Order of two Bloch levels at k = (1/2, 1/2, 0) in a body-centred tetragonal lattice with space group I4₁/amd

A particle in the infinite continuum has H = −∇² + V, with

V = −0.3 C₁ + 0.4 C₂
C₁ = cos x cos z − sin y sin z
C₂ = cos x sin y sin 2z

The coordinates are the phases bᵢ·r of the conventional cell's reciprocal basis, so ∇² = ∂x² + ∂y² + 0.75∂z², with energies in units of ħ²b₁²/2m. Reciprocal vectors G = (h, j, l) have integer entries with h + j + l even, and |G|² = h² + j² + 0.75l².

At Bloch vector k = (1/2, 1/2, 0), sector A is even under (x, y, z) → (−x, −y + π, z), and odd under (−y + π/2, −x + π/2, −z + 3π/2). Sector B is odd under (−x, −y + π, z) and (−y + π/2, −x + π/2, −z + 3π/2). Bound their lowest levels, E_A and E_B, and Δ = E_B − E_A.

Bounds are rounded outwards (lower ones down, upper ones up), and each term in a sum's upper bound is rounded up. Percentages and bounds on Δ come from the printed numbers.

Term by term V ≥ −(0.3×2 + 0.4×1) = −1, and subdividing the cell proves V ≥ v = −0.825.

Sector A has symmetrized waves of kinetic energy 1.25, 2.5, 3.25, …, of which nine are needed.

function | kinetic energy t | mean square
f₁ = cos(x/2 − y/2 + z) − sin(x/2 − y/2 − z) | 1.25 | 1
f₂ = cos(3x/2 − y/2) − sin(3x/2 − y/2) + cos(x/2 − 3y/2) + sin(x/2 − 3y/2) | 2.5 | 2
f₃ = sin(3x/2 + y/2 + z) + cos(3x/2 + y/2 − z) − cos(x/2 + 3y/2 + z) + sin(x/2 + 3y/2 − z) | 3.25 | 2
f₄ = cos(x/2 + y/2) cos 2z + sin(x/2 + y/2) cos 2z | 3.5 | 1/2
f₅ = sin(3x/2 − 3y/2 + z) + cos(3x/2 − 3y/2 − z) | 5.25 | 1
f₆ = cos(3x/2 − y/2 + 2z) − sin(3x/2 − y/2 − 2z) − cos(x/2 − 3y/2 + 2z) − sin(x/2 − 3y/2 − 2z) | 5.5 | 2
f₇ = sin(x/2 − y/2 + 3z) − cos(x/2 − y/2 − 3z) | 7.25 | 1
f₈ = cos(3x/2 + y/2 + 3z) + sin(3x/2 + y/2 − 3z) + sin(x/2 + 3y/2 + 3z) − cos(x/2 + 3y/2 − 3z) | 9.25 | 2
f₉ = cos(3x/2 − 3y/2 + 3z) + sin(3x/2 − 3y/2 − 3z) | 11.25 | 1

C₁f₁ = (1/4) f₂ + (1/2) f₄ + (1/4) f₆
C₂f₁ = (1/8) f₁ + (1/8) f₃ − (1/8) f₅ + (1/8) f₇ − (1/8) f₈ + (1/8) f₉
Vf₁ = 0.05 f₁ − 0.075 f₂ + 0.05 f₃ − 0.15 f₄ − 0.05 f₅ − 0.075 f₆ + 0.05 f₇ − 0.05 f₈ + 0.05 f₉

So f₁ has energy θ = 1.25 + 0.05 = 1.3, and squared couplings (after normalization) w₂ = 0.075²×2 = 0.01125, w₃ = 0.05²×2 = 0.005, w₄ = 0.15²/2 = 0.01125, w₅ = 0.05² = 0.0025, w₆ = 0.075²×2 = 0.01125, w₇ = 0.05² = 0.0025, w₈ = 0.05²×2 = 0.005 and w₉ = 0.05² = 0.0025. W = V − v is nonnegative with mean 0.875 in f₁, so Cauchy–Schwarz gives W ≥ |Wf₁⟩⟨Wf₁|/⟨f₁, Wf₁⟩ (Aronszajn). This rank-one term lifts the lowest level of −∇² + v from 0.425 to at least E, for any E between that and the next level, 1.675, at which Σ w/(t + v − E) ≤ 0.875²/(E − 0.425) − 0.875. At E = 1.257 the left side is 0.01125/0.418 + 0.005/1.168 + 0.01125/1.418 + 0.0025/3.168 + 0.01125/3.418 + 0.0025/5.168 + 0.005/7.168 + 0.0025/9.168 ≤ 0.0270 + 0.0043 + 0.0080 + 0.0008 + 0.0033 + 0.0005 + 0.0007 + 0.0003 = 0.0449 and the right is at least 0.0452, so E_A ≥ 1.257. V averages 0 in f₂, so f₁ + u f₂ has energy (1.3 − 0.3 u + 5 u²)/(1 + 2 u²), and u = 0.062 gives E_A ≤ 1.291.

Sector B starts at t = 0.5, 1.25, 2.5, …, of which eight are needed.

function | t | mean square
g₁ = cos(x/2 + y/2) − sin(x/2 + y/2) | 0.5 | 1
g₂ = sin(x/2 − y/2 + z) + cos(x/2 − y/2 − z) | 1.25 | 1
g₃ = cos(3x/2 + y/2 + z) − sin(3x/2 + y/2 − z) − sin(x/2 + 3y/2 + z) − cos(x/2 + 3y/2 − z) | 3.25 | 2
g₄ = sin(3x/2 + y/2 + z) − cos(3x/2 + y/2 − z) − cos(x/2 + 3y/2 + z) − sin(x/2 + 3y/2 − z) | 3.25 | 2
g₅ = cos(x/2 + y/2) sin 2z − sin(x/2 + y/2) sin 2z | 3.5 | 1/2
g₆ = cos(3x/2 − y/2 + 2z) + sin(3x/2 − y/2 − 2z) + cos(x/2 − 3y/2 + 2z) − sin(x/2 − 3y/2 − 2z) | 5.5 | 2
g₇ = sin(3x/2 − y/2 + 2z) + cos(3x/2 − y/2 − 2z) − sin(x/2 − 3y/2 + 2z) + cos(x/2 − 3y/2 − 2z) | 5.5 | 2
g₈ = cos(3x/2 + 3y/2) sin 2z + sin(3x/2 + 3y/2) sin 2z | 7.5 | 1/2

C₁g₁ = (1/2) g₂ + (1/4) g₃ − (1/4) g₄
C₂g₁ = −(1/4) g₅ + (1/8) g₆ − (1/8) g₇ + (1/4) g₈
Vg₁ = −0.15 g₂ − 0.075 g₃ + 0.075 g₄ − 0.1 g₅ + 0.05 g₆ − 0.05 g₇ + 0.1 g₈

Here θ = 0.5, and w₂ = 0.15² = 0.0225, w₃ = 0.075²×2 = 0.01125, w₄ = 0.075²×2 = 0.01125, w₅ = 0.1²/2 = 0.005, w₆ = 0.05²×2 = 0.005, w₇ = 0.05²×2 = 0.005 and w₈ = 0.1²/2 = 0.005. Now W has mean 0.825, and E = 0.31 lies between −0.325 and 0.425. The sum is 0.0225/0.115 + 0.0225/2.115 + 0.005/2.365 + 0.01/4.365 + 0.005/6.365 ≤ 0.196 + 0.011 + 0.003 + 0.003 + 0.001 = 0.214, against 0.825²/0.635 − 0.825 ≥ 0.246, so E_B ≥ 0.31. V averages −0.05 in g₂, so g₁ + u g₂ has energy (0.5 − 0.3 u + 1.2 u²)/(1 + u²), and u = 0.21 gives E_B ≤ 0.47.

So far −0.981 ≤ Δ ≤ −0.787, which already puts B lower. Now let P project on a sector's n functions of least kinetic energy, listed above or not. Ritz's upper bound ignores the rest. Schur's lower bound keeps the couplings to them, but lowers V to −0.825 among them. Aronszajn's lowers W = V + 0.825 ≥ 0 to WP(PWP)⁻¹PW, and also bounds the second level, which Temple's inequality needs.

sector | n | Ritz (upper) | Schur | Aronszajn | Temple | (upper − best lower)/splitting | time
A | 1 | 1.300 | 1.255 | 1.257 | 1.175 | 5.2% | 6 ms
A | 4 | 1.288 | 1.274 | 1.274 | 1.257 | 1.7% | 4 ms
A | 9 | 1.2792 | 1.2775 | 1.2775 | 1.2698 | 0.21% | 5 ms
A | 20 | 1.27801 | 1.27769 | 1.27769 | 1.27559 | 0.039% | 7 ms
A | 46 | 1.27771610 | 1.27771560 | 1.27771561 | 1.27770860 | 5.9×10⁻⁵% | 12 ms
B | 1 | 0.50 | 0.30 | 0.32 | −0.07 | 22% | 4 ms
B | 3 | 0.469 | 0.448 | 0.449 | 0.399 | 2.4% | 4 ms
B | 7 | 0.4572 | 0.4526 | 0.4527 | 0.4294 | 0.55% | 4 ms
B | 16 | 0.453390 | 0.453304 | 0.453305 | 0.452409 | 0.010% | 5 ms
B | 36 | 0.4533130 | 0.4533111 | 0.4533111 | 0.4532772 | 0.00023% | 7 ms

Hence −0.82440500 ≤ Δ ≤ −0.82440261, and B is lower. Among all the levels at this k (uncertified), E_A is shared by bands 5 and 6 and E_B is shared by bands 1 and 2.

First-order perturbation theory gives Δ = −0.8. Second order gives 1.3 − 0.01125/1.25 − 0.005/2 − 0.01125/2.25 − 0.0025/4 − 0.01125/4.25 − 0.0025/6 − 0.005/8 − 0.0025/10 ≈ 1.27894 for A, which is provably too high, by about 0.15% of |Δ|. For B it gives 0.5 − 0.0225/0.75 − 0.0225/2.75 − 0.005/3 − 0.01/5 − 0.005/7 ≈ 0.45744, which is provably too high, by about 0.50% of |Δ|.

Against E_B ≈ 0.453311 (from a more precise calculation), at n = 7 the Ritz value, 0.457123, is 0.003812 too high and the Schur bound, 0.452679, is 0.000632 too low. The omitted part of the state has mean kinetic energy 5.9 and mean potential −0.08 (uncertified), where the bound assumes −0.825. Giving every omitted function the least of their kinetic energies, 5.25, makes the Schur bound 0.451851, which multiplies its error by 2.3. Using the floor −1 instead makes the Schur bound 0.452502, which multiplies its error by 1.3.